A lower bound worked in full for chlorine peroxide (ClOOCl), (4e, 4o)

The model geometry is C2, with these bond lengths in Å: Cl1–O1, Cl2–O2 1.78; O1–O2 1.31. Angle: Cl1–O1–O2 112°. Dihedral: Cl1–O1–O2–Cl2 −83°. H is the Coulomb Hamiltonian of 4 electrons in the 4 natural orbitals of a ¹A CASSCF/cc-pVDZ solution, with 23 inner orbitals (12 a, 11 b) kept full.

Orbitals (C2 labels; main atomic weights):
1 (a): σ(Cl–O); O 2p 56%, Cl 3p 42%
2 (b): σ(Cl–O); O 2p 54%, Cl 3p 44%
3 (b): σ*(Cl–O); Cl 3p 51%, O 2p 41%
4 (a): σ*(Cl–O); Cl 3p 51%, O 2p 39%

With E_pq = Σ_σ a†_pσ a_qσ, and leaving out the constant energy of the nuclei and inner orbitals, H = Σ h_pq E_pq + ½ Σ (pq|rs)(E_pq E_rs − δ_qr E_ps). The integrals below, rounded to whole millihartrees (mEh), define this finite model, whose lower bounds say nothing about the continuum. Those not related to them by permutation symmetry are zero.
h₁₁ = −1674, h₂₂ = −1653, h₃₃ = −1266, h₄₄ = −1261, h₁₄ = 200, h₂₃ = −199
(11|11) = 397, (22|22) = 393, (33|33) = 414, (44|44) = 410, (11|22) = 393, (11|33) = 397, (11|44) = 397, (22|33) = 398, (22|44) = 393, (33|44) = 409
(12|12) = 141, (13|13) = 80, (14|14) = 110, (23|23) = 112, (24|24) = 78, (34|34) = 164
(11|14) = −72, (11|23) = 71, (12|13) = 13, (12|24) = −8, (12|34) = −146, (13|24) = −79, (13|34) = −11, (14|22) = −67, (14|23) = −109, (14|33) = −67, (14|44) = −67, (22|23) = 69, (23|33) = 70, (23|44) = 65, (24|34) = 6

Enclose its lowest singlet energy E by a trial state and a certificate short enough to check.

Energy bounds are rounded outwards (lower ones down, upper ones up), and floors on eigenvalues and the certificate's constant are rounded down. Gaps come from the printed energies.

The determinant Φ with occupations |2200⟩ has E₀ = 2h₁₁ + 2h₂₂ + (11|11) + (22|22) + 4(11|22) − 2(12|12) = −4574. These orthogonal functions have its spin:
E₃₂E₄₁Φ, with squared norm 4 and coupling to Φ −2(13|24) + 4(14|23) = −278
E₃₁²Φ/2, with coupling to Φ (13|13) = 80, lies −2h₁₁ + 2h₃₃ − (11|11) + (33|33) − 4(11|22) + 4(22|33) + 2(12|12) − 2(23|23) = 911 above it
E₄₂²Φ/2, with coupling to Φ (24|24) = 78
E₃₂²Φ/2, with coupling to Φ (23|23) = 112
E₄₁²Φ/2, with coupling to Φ (14|14) = 110
On Φ and these, H − E₀ has the lower triangle [0; −278, 4390; 80, 450, 911; 78, 450, 0, 879; 112, −144, 141, 164, 933; 110, −144, 164, 141, 0, 965]. The coefficients 1, 0.07, −0.1, −0.1, −0.07, −0.07 give E ≤ −4574 − 54.1264/1.0494 ≤ −4625.57. Full CI, which is numerically exact, gives E ≤ −4657.220, so the correlation energy E₀ − E is 83.220 mEh.

On 4 electrons, H is a sum over pairs of K = (h + h′)/3 + v, where h and h′ act on the pair's two electrons and v is their repulsion. A singlet has on average 3 singlet and 3 triplet pairs. Each costs at least K's lowest eigenvalue for its spin (the D condition). The normalized pair 11 has 2×(−1674)/3 + 397 = −719.0, and 12 has (−1674 − 1653)/3 + 393 ± 141. Here are K's blocks, as rounded lower triangles, each with a floor on its eigenvalues that was proved by exact elimination.
Singlet 11, 14, 22, 23, 33, 44: [−719.0; −7.5, −471.3; 141.0, −11.3, −709.0; 18.4, −225.0, 3.8, −463.0; 80.0, −15.6, 112.0, 5.2, −430.0; 110.0, −0.5, 78.0, 8.5, 164.0, −430.7] ≥ −859.5
Singlet 12, 13, 24, 34: [−575.0; 17.7, −503.0; −8.3, −255.0, −500.3; −188.0, −11.3, 4.7, −269.3] ≥ −757.0
Triplet 12, 13, 24, 34: [−857.0; −8.3, −663.0; −7.7, −37.0, −656.3; 30.0, −10.7, −7.3, −597.3] ≥ −861.1
Triplet 14, 23: [−691.3; −67.0, −687.0] ≥ −756.3
So E ≥ −3×859.5 − 3×861.1 = −5161.8, a gap of 606% of the correlation energy.

Holes give the Q condition. The full shell has the Fock elements F₁₁ = −1674 + 397 + 2×393 − 141 + 2×397 − 80 + 2×397 − 110 = 766, F₂₂ = −1653 + 393 + 2×393 − 141 + 2×398 − 112 + 2×393 − 78 = 777, F₃₃ = −1266 + 414 + 2×397 − 80 + 2×398 − 112 + 2×409 − 164 = 1200, F₄₄ = −1261 + 410 + 2×397 − 110 + 2×393 − 78 + 2×409 − 164 = 1195, F₁₄ = −188 and F₂₃ = 193, and the energy tr(h + F) = −1916. Its 4 holes have −F for h and the same repulsion, and form 3 singlet and 3 triplet pairs.
Singlet 11, 14, 22, 23, 33, 44: [−113.7; −13.2, −146.7; 141.0, −11.3, −125.0; 18.4, −225.0, 6.6, −149.0; 80.0, −15.6, 112.0, 8.0, −386.0; 110.0, −6.1, 78.0, 8.5, 164.0, −386.7] ≥ −554.1
Singlet 12, 13, 24, 34: [19.7; 19.7, −178.3; −12.3, −255.0, −186.3; −188.0, −15.3, 6.7, −225.3] ≥ −437.6
Triplet 12, 13, 24, 34: [−262.3; −6.3, −338.3; −3.7, −37.0, −342.3; 30.0, −6.7, −5.3, −553.3] ≥ −556.8
Triplet 14, 23: [−366.7; −67.0, −373.0] ≥ −437.0
So E ≥ −1916 − 3×554.1 − 3×556.8 = −5248.7, a gap of 711%.

Subtracting squares first does better. Let γ_pq = ⟨E_pq⟩ and Γ_pq,rs = Σ_στ ⟨a†_pσ a†_qτ a_sτ a_rσ⟩ = Γ_qp,sr = Γ_rs,pq in a real state, so that ⟨H⟩ = Σ h_pq γ_pq + ½ Σ (pr|qs) Γ_pq,rs. ‖B‖² is ⟨B†B⟩ summed over any spin components, and P†_pq = a†_p↑a†_q↓ + a†_q↑a†_p↓ (one term if p = q).
s₁ = ‖P†₁₂ + 0.22P†₁₃ − 0.22P†₃₄ − 0.2P†₂₄‖² = 2.2736 − 1.0484γ₁₁ − 1.04γ₂₂ − 0.0968γ₃₃ − 0.0884γ₄₄ + 0.4968γ₁₄ − 0.528γ₂₃ + Γ₁₂,₁₂ + Γ₁₂,₂₁ + 0.0484Γ₁₃,₁₃ + 0.0484Γ₁₃,₃₁ + 0.04Γ₂₄,₂₄ + 0.04Γ₂₄,₄₂ + 0.0484Γ₃₄,₃₄ + 0.0484Γ₃₄,₄₃ + 0.44Γ₁₂,₁₃ − 0.4Γ₁₂,₂₄ + 0.44Γ₁₂,₃₁ − 0.44Γ₁₂,₃₄ − 0.4Γ₁₂,₄₂ − 0.44Γ₁₂,₄₃ − 0.088Γ₁₃,₂₄ − 0.0968Γ₁₃,₃₄ − 0.088Γ₁₃,₄₂ − 0.0968Γ₁₃,₄₃ + 0.088Γ₂₄,₃₄ + 0.088Γ₂₄,₄₃
s₂ = ‖P†₂₂ + 0.99P†₁₁ + 0.22P†₃₃ + 0.21P†₄₄‖² = 2.0726 − 0.9801γ₁₁ − γ₂₂ − 0.0484γ₃₃ − 0.0441γ₄₄ + 0.49005Γ₁₁,₁₁ + 0.5Γ₂₂,₂₂ + 0.0242Γ₃₃,₃₃ + 0.02205Γ₄₄,₄₄ + 0.99Γ₁₁,₂₂ + 0.2178Γ₁₁,₃₃ + 0.2079Γ₁₁,₄₄ + 0.22Γ₂₂,₃₃ + 0.21Γ₂₂,₄₄ + 0.0462Γ₃₃,₄₄
s₃ = ‖E₂₃ − 0.96E₁₄ + 0.28E₃₂ − 0.28E₄₁‖² = 0.0784γ₁₁ + 0.0784γ₂₂ + γ₃₃ + 0.9216γ₄₄ + Γ₁₄,₄₁ + 1.0784Γ₂₃,₃₂ + 0.5376Γ₁₁,₄₄ − 1.0976Γ₁₂,₄₃ − 2.0768Γ₁₃,₄₂ + 0.56Γ₂₂,₃₃
s₄ = ‖P†₁₃ − 0.91P†₂₄ − 0.39P†₁₂ + 0.05P†₃₄‖² = 3.9654 − 1.1521γ₁₁ − 0.9802γ₂₂ − 1.0025γ₃₃ − 0.8306γ₄₄ − 0.8098γ₁₄ + 0.871γ₂₃ + 0.1521Γ₁₂,₁₂ + 0.1521Γ₁₂,₂₁ + Γ₁₃,₁₃ + Γ₁₃,₃₁ + 0.8281Γ₂₄,₂₄ + 0.8281Γ₂₄,₄₂ + 0.0025Γ₃₄,₃₄ + 0.0025Γ₃₄,₄₃ − 0.78Γ₁₂,₁₃ + 0.7098Γ₁₂,₂₄ − 0.78Γ₁₂,₃₁ − 0.039Γ₁₂,₃₄ + 0.7098Γ₁₂,₄₂ − 0.039Γ₁₂,₄₃ − 1.82Γ₁₃,₂₄ + 0.1Γ₁₃,₃₄ − 1.82Γ₁₃,₄₂ + 0.1Γ₁₃,₄₃ − 0.091Γ₂₄,₃₄ − 0.091Γ₂₄,₄₃
s₅ = ‖P†₁₄ − 0.83P†₂₃ − 0.47P†₁₁ − 0.11P†₄₄‖² = 3.6108 − 1.2209γ₁₁ − 0.6889γ₂₂ − 0.6889γ₃₃ − 1.0121γ₄₄ + 1.16γ₁₄ + 0.11045Γ₁₁,₁₁ + Γ₁₄,₁₄ + Γ₁₄,₄₁ + 0.6889Γ₂₃,₂₃ + 0.6889Γ₂₃,₃₂ + 0.00605Γ₄₄,₄₄ − 0.94Γ₁₁,₁₄ + 0.7802Γ₁₁,₂₃ + 0.0517Γ₁₁,₄₄ − 1.66Γ₁₄,₂₃ − 1.66Γ₁₄,₃₂ − 0.22Γ₁₄,₄₄ + 0.1826Γ₂₃,₄₄
s₆ = ‖E₂₄ − 0.99E₁₃ − 0.14E₃₁ + 0.13E₄₂‖² = 0.0196γ₁₁ + 0.0169γ₂₂ + 0.9801γ₃₃ + γ₄₄ + 0.9997Γ₁₃,₃₁ + 1.0169Γ₂₄,₄₂ + 0.2772Γ₁₁,₃₃ − 0.5374Γ₁₂,₃₄ − 2.0164Γ₁₄,₃₂ + 0.26Γ₂₂,₄₄

In ⟨H⟩ − 127.9s₁ − 134.4s₂ − 82.9s₃ − 38.9s₄ − 26s₅ − 57s₆, these coefficients change:
constant: −2.2736×127.9 − 2.0726×134.4 − 3.9654×38.9 − 3.6108×26 ≥ −817.49
γ₁₁: −1674 + 1.0484×127.9 + 0.9801×134.4 − 0.0784×82.9 + 1.1521×38.9 + 1.2209×26 − 0.0196×57 ≈ −1339.24
γ₂₂: −1653 + 1.04×127.9 + 134.4 − 0.0784×82.9 + 0.9802×38.9 + 0.6889×26 − 0.0169×57 ≈ −1337.01
γ₃₃: −1266 + 0.0968×127.9 + 0.0484×134.4 − 82.9 + 1.0025×38.9 + 0.6889×26 − 0.9801×57 ≈ −1328.97
γ₄₄: −1261 + 0.0884×127.9 + 0.0441×134.4 − 0.9216×82.9 + 0.8306×38.9 + 1.0121×26 − 57 ≈ −1318.54
γ₁₄: 400 − 0.4968×127.9 + 0.8098×38.9 − 1.16×26 ≈ 337.8
γ₂₃: −398 + 0.528×127.9 − 0.871×38.9 ≈ −364.35
Γ₁₁,₁₁: 198.5 − 0.49005×134.4 − 0.11045×26 ≈ 129.77
Γ₁₂,₁₂: 393 − 127.9 − 0.1521×38.9 ≈ 259.18
Γ₁₂,₂₁: 141 − 127.9 − 0.1521×38.9 ≈ 7.18
Γ₁₃,₁₃: 397 − 0.0484×127.9 − 38.9 ≈ 351.91
Γ₁₃,₃₁: 80 − 0.0484×127.9 − 38.9 − 0.9997×57 ≈ −22.07
Γ₁₄,₁₄: 397 − 26 = 371
Γ₁₄,₄₁: 110 − 82.9 − 26 = 1.1
Γ₂₂,₂₂: 196.5 − 0.5×134.4 = 129.3
Γ₂₃,₂₃: 398 − 0.6889×26 ≈ 380.09
Γ₂₃,₃₂: 112 − 1.0784×82.9 − 0.6889×26 ≈ 4.69
Γ₂₄,₂₄: 393 − 0.04×127.9 − 0.8281×38.9 ≈ 355.67
Γ₂₄,₄₂: 78 − 0.04×127.9 − 0.8281×38.9 − 1.0169×57 ≈ −17.29
Γ₃₃,₃₃: 207 − 0.0242×134.4 ≈ 203.75
Γ₃₄,₃₄: 409 − 0.0484×127.9 − 0.0025×38.9 ≈ 402.71
Γ₃₄,₄₃: 164 − 0.0484×127.9 − 0.0025×38.9 ≈ 157.71
Γ₄₄,₄₄: 205 − 0.02205×134.4 − 0.00605×26 ≈ 201.88
Γ₁₁,₁₄: −144 + 0.94×26 = −119.56
Γ₁₁,₂₂: 141 − 0.99×134.4 ≈ 7.94
Γ₁₁,₂₃: 26 − 0.7802×26 ≈ 5.71
Γ₁₁,₃₃: 80 − 0.2178×134.4 − 0.2772×57 ≈ 34.93
Γ₁₁,₄₄: 110 − 0.2079×134.4 − 0.5376×82.9 − 0.0517×26 ≈ 36.15
Γ₁₂,₁₃: 142 − 0.44×127.9 + 0.78×38.9 ≈ 116.07
Γ₁₂,₂₄: −16 + 0.4×127.9 − 0.7098×38.9 ≈ 7.55
Γ₁₂,₃₁: 26 − 0.44×127.9 + 0.78×38.9 ≈ 0.07
Γ₁₂,₃₄: −158 + 0.44×127.9 + 0.039×38.9 + 0.5374×57 ≈ −69.58
Γ₁₂,₄₂: −134 + 0.4×127.9 − 0.7098×38.9 ≈ −110.45
Γ₁₂,₄₃: −218 + 0.44×127.9 + 1.0976×82.9 + 0.039×38.9 ≈ −69.22
Γ₁₃,₂₄: −292 + 0.088×127.9 + 1.82×38.9 ≈ −209.95
Γ₁₃,₃₄: −22 + 0.0968×127.9 − 0.1×38.9 ≈ −13.51
Γ₁₃,₄₂: −218 + 0.088×127.9 + 2.0768×82.9 + 1.82×38.9 ≈ 36.22
Γ₁₃,₄₃: −134 + 0.0968×127.9 − 0.1×38.9 ≈ −125.51
Γ₁₄,₂₃: −292 + 1.66×26 = −248.84
Γ₁₄,₃₂: −158 + 1.66×26 + 2.0164×57 ≈ 0.09
Γ₁₄,₄₄: −134 + 0.22×26 = −128.28
Γ₂₂,₃₃: 112 − 0.22×134.4 − 0.56×82.9 ≈ 36.01
Γ₂₂,₄₄: 78 − 0.21×134.4 − 0.26×57 ≈ 34.96
Γ₂₃,₄₄: 12 − 0.1826×26 ≈ 7.25
Γ₂₄,₃₄: 130 − 0.088×127.9 + 0.091×38.9 ≈ 122.28
Γ₂₄,₄₃: 12 − 0.088×127.9 + 0.091×38.9 ≈ 4.28
Γ₃₃,₄₄: 164 − 0.0462×134.4 ≈ 157.79
Sharing each, unrounded, among its equal moments gives new integrals, and a new K.
Singlet 11, 14, 22, 23, 33, 44: [−633.30; −4.92, −513.83; 7.94, −11.31, −632.74; 4.04, −124.37, 11.70, −503.88; 34.93, −15.56, 36.01, 13.12, −478.49; 36.15, −11.09, 34.96, 5.13, 157.79, −475.27] ≥ −641.32
Singlet 12, 13, 24, 34: [−625.72; −2.66, −559.57; 4.85, −86.86, −546.80; −69.40, −13.21, 2.56, −322.08] ≥ −641.33
Triplet 12, 13, 24, 34: [−640.08; −2.73, −515.42; 2.70, −123.08, −512.22; −0.18, −0.30, −1.73, −637.50] ≥ −640.16
Triplet 14, 23: [−516.03; −124.47, −513.26] ≥ −639.13
So E ≥ −817.49 − 3×641.33 − 3×640.16 = −4661.96, a gap of 5.7%, and with the short trial state −4661.96 ≤ E ≤ −4625.57.

What each square buys, with the weights optimized afresh each time:
square | E ≥ with those up to it | E ≥ with all but it
s₁ | −4934 | −4915
s₂ | −4729.7 | −4909
s₃ | −4691.6 | −4717.2
s₄ | −4681.4 | −4686.2
s₅ | −4671.9 | −4673.8
s₆ | −4661.8 | −4671.9

A semidefinite program over all squares of aa, a†a† and a†a (DQG) certifies −4657.628 (a gap of 0.49%, in 0.03 s). Adding T1 and T2′, the sums of two squares of cubic operators whose three-electron terms cancel, gives −4657.241 (a gap of 0.025%, in 0.07 s).